Is there a gap in a qubit chain with the move 011 ↔ 110?

Each site of an infinite chain has the states |0⟩, |1⟩, and H = Σhᵢ, where hᵢ acts on 3 consecutive sites as P₁ + P₂, with orthogonal projectors on
P₁: |011⟩ + 2|110⟩
P₂: the span of |010⟩, |100⟩, |101⟩
Bound Δ, the infimum of the positive spectrum over all finite defects and domain walls between zero-energy states.

All bounds are rounded outwards (lower ones down, upper ones up). The percentage width comes from the printed bounds, as does the percentage after “at least”, which is rounded down.

The moves conserve the count N(1). Up to period 3, the repeating patterns on which no term acts are 0 and 1.

Upper bounds. H maps a finite defect in such patterns only to other shapes and positions of it, and any positive level among these is at least Δ (z is the Bloch phase per step, tried at ±1). A search of hundreds of defects for low levels gave these examples:
- …000 1 000… cannot move. On it H = 2.
- …111 0 111… only hops, in steps of 2. On it 5H = 10 + 2z + 2z⁻¹. At z = −1 this is 6/5.
- …000 111… reaches more than 1000 shapes. Keeping 3, 10, 40, 200, 1000 of them, always adding the narrowest neighbour (widths up to 4, 7, 10, 13, 17), and minimizing ⟨H²⟩/⟨H⟩, which ignores zero modes, gives Δ ≤ 0.173, 0.11702, 0.116521, 0.116516, 0.116516.

On 4 sites, h₁+h₂ splits the strings on which it acts into connected classes:
0010 (and 2 more with this spectrum): 1
0011 0110 1100: [[1,2,0], [2,5,2], [0,2,9]]/5, characteristic polynomial (x − 1)(25x² − 50x + 1), eigenvalues (5 − 2√6)/5, 1, (5 + 2√6)/5
0100 (and 2 more with this spectrum): 2
0111 1101: [[1,2], [2,9]]/5, characteristic polynomial 5x² − 10x + 1, eigenvalues (5 − 2√5)/5, (5 + 2√5)/5
1011 1110: [[6,2], [2,4]]/5, characteristic polynomial 5x² − 10x + 4, eigenvalues (5 − √5)/5, (5 + √5)/5

On 5 sites, h₁+h₂+h₃ has these classes:
00010 (and 2 more with this spectrum): 1
00011 00110 01100 11000: [[1,2,0,0], [2,5,2,0], [0,2,10,2], [0,0,2,9]]/5, characteristic polynomial (x − 1)(25x³ − 100x² + 97x − 2), eigenvalues 0.0211, 1, 1.59, 2.39
00100 (and 4 more with this spectrum): 2
00111 01101 11001: [[1,2,0], [2,10,2], [0,2,9]]/5, characteristic polynomial 25x³ − 100x² + 101x − 10, eigenvalues 0.111, 1.53, 2.36
01010 (and 2 more with this spectrum): 3
01011 01110 11010: [[11,2,0], [2,5,2], [0,2,14]]/5, characteristic polynomial 25x³ − 150x² + 271x − 134, eigenvalues 0.805, 2.30, 2.90
01111 11011 11110: [[1,2,0], [2,10,2], [0,2,4]]/5, characteristic polynomial 25x³ − 75x² + 46x − 4, eigenvalues 0.104, 0.701, 2.19
10011 10110 11100: [[6,2,0], [2,10,2], [0,2,9]]/5, eigenvalues 1, 8/5, 12/5
10111 11101: [[6,2], [2,9]]/5, eigenvalues 1, 2

Lower bounds. Let εₘ be the least nonzero level of m consecutive terms with open ends. Terms more than 2 apart commute, so their products are ≥ 0, and ‖h‖ ≤ 1. Squaring the block and adding its translates, as Knabe did, then gives Δ ≥ (mεₘ − 2²)/(m − 2), which no length below makes positive. More flexibly, a semidefinite program makes Σᵢⱼhᵢhⱼ/(m − |i − j|) − γΣhᵢ/m + Y⊗1 − 1⊗Y ≥ 0 on the block, where Y acts on the excited states of m − 1 terms, within each class of strings that they connect. Over all translates Y cancels and only distant products are missing, so H² ≥ γH and Δ ≥ γ.
m | largest matrix | εₘ ≥ | in the class of | unknowns in Y | γ | seconds
3 | 4 | 0.0210 | 00011 | 18 | 0.1079 | 0.04
4 | 6 | 0.0211 | 000011 | 48 | 0.1128 | 0.08
5 | 10 | 0.0211 | 0000011 | 125 | 0.11602 | 0.2
6 | 15 | 0.0211 | 00000011 | 328 | 0.11635 | 0.4
7 | 21 | 0.0211 | 000000011 | 875 | 0.116493 | 0.8
8 | 35 | 0.0211 | 0000000011 | 2376 | 0.116508 | 4
9 | 56 | 0.0211 | 00000000011 | – | not run | 0.3

What mattered at m = 7. Each version of that inequality is limited by a worst block state (uncertified), whose products at distance 0, 1, … add up to about the best γ, in units of its energy. With Y = 0 it has ≈0, ≈0, ≈0, <1, 2, 55, 43% of its energy on successive terms, whereas Y forces equal shares.
version | % of its energy in the leading parts of h | products by distance | γ
Y = 0 | P₁: 64, P₂: 36 | 1.000, −1.232, 0.109, ≈0, ≈0, ≈0, ≈0 | none
no products beyond distance 2 | P₁: 61, P₂: 39 | 1.000, −0.887, −0.005 | 0.1083
full | P₁: 61, P₂: 39 | 1.000, −0.883, −0.008, 0.005, 0.002, 0.0003, 0.0001 | 0.116493

So 0.116508 ≤ Δ ≤ 0.116516, a width of 0.0069% of the upper bound. The level ε₉ ≤ 0.0212, with ≈0, ≈0, ≈0, ≈0, ≈0, <1, 2, 54, 44% of its energy on successive terms, lies at least 81% below Δ: the ends put it inside the bulk gap.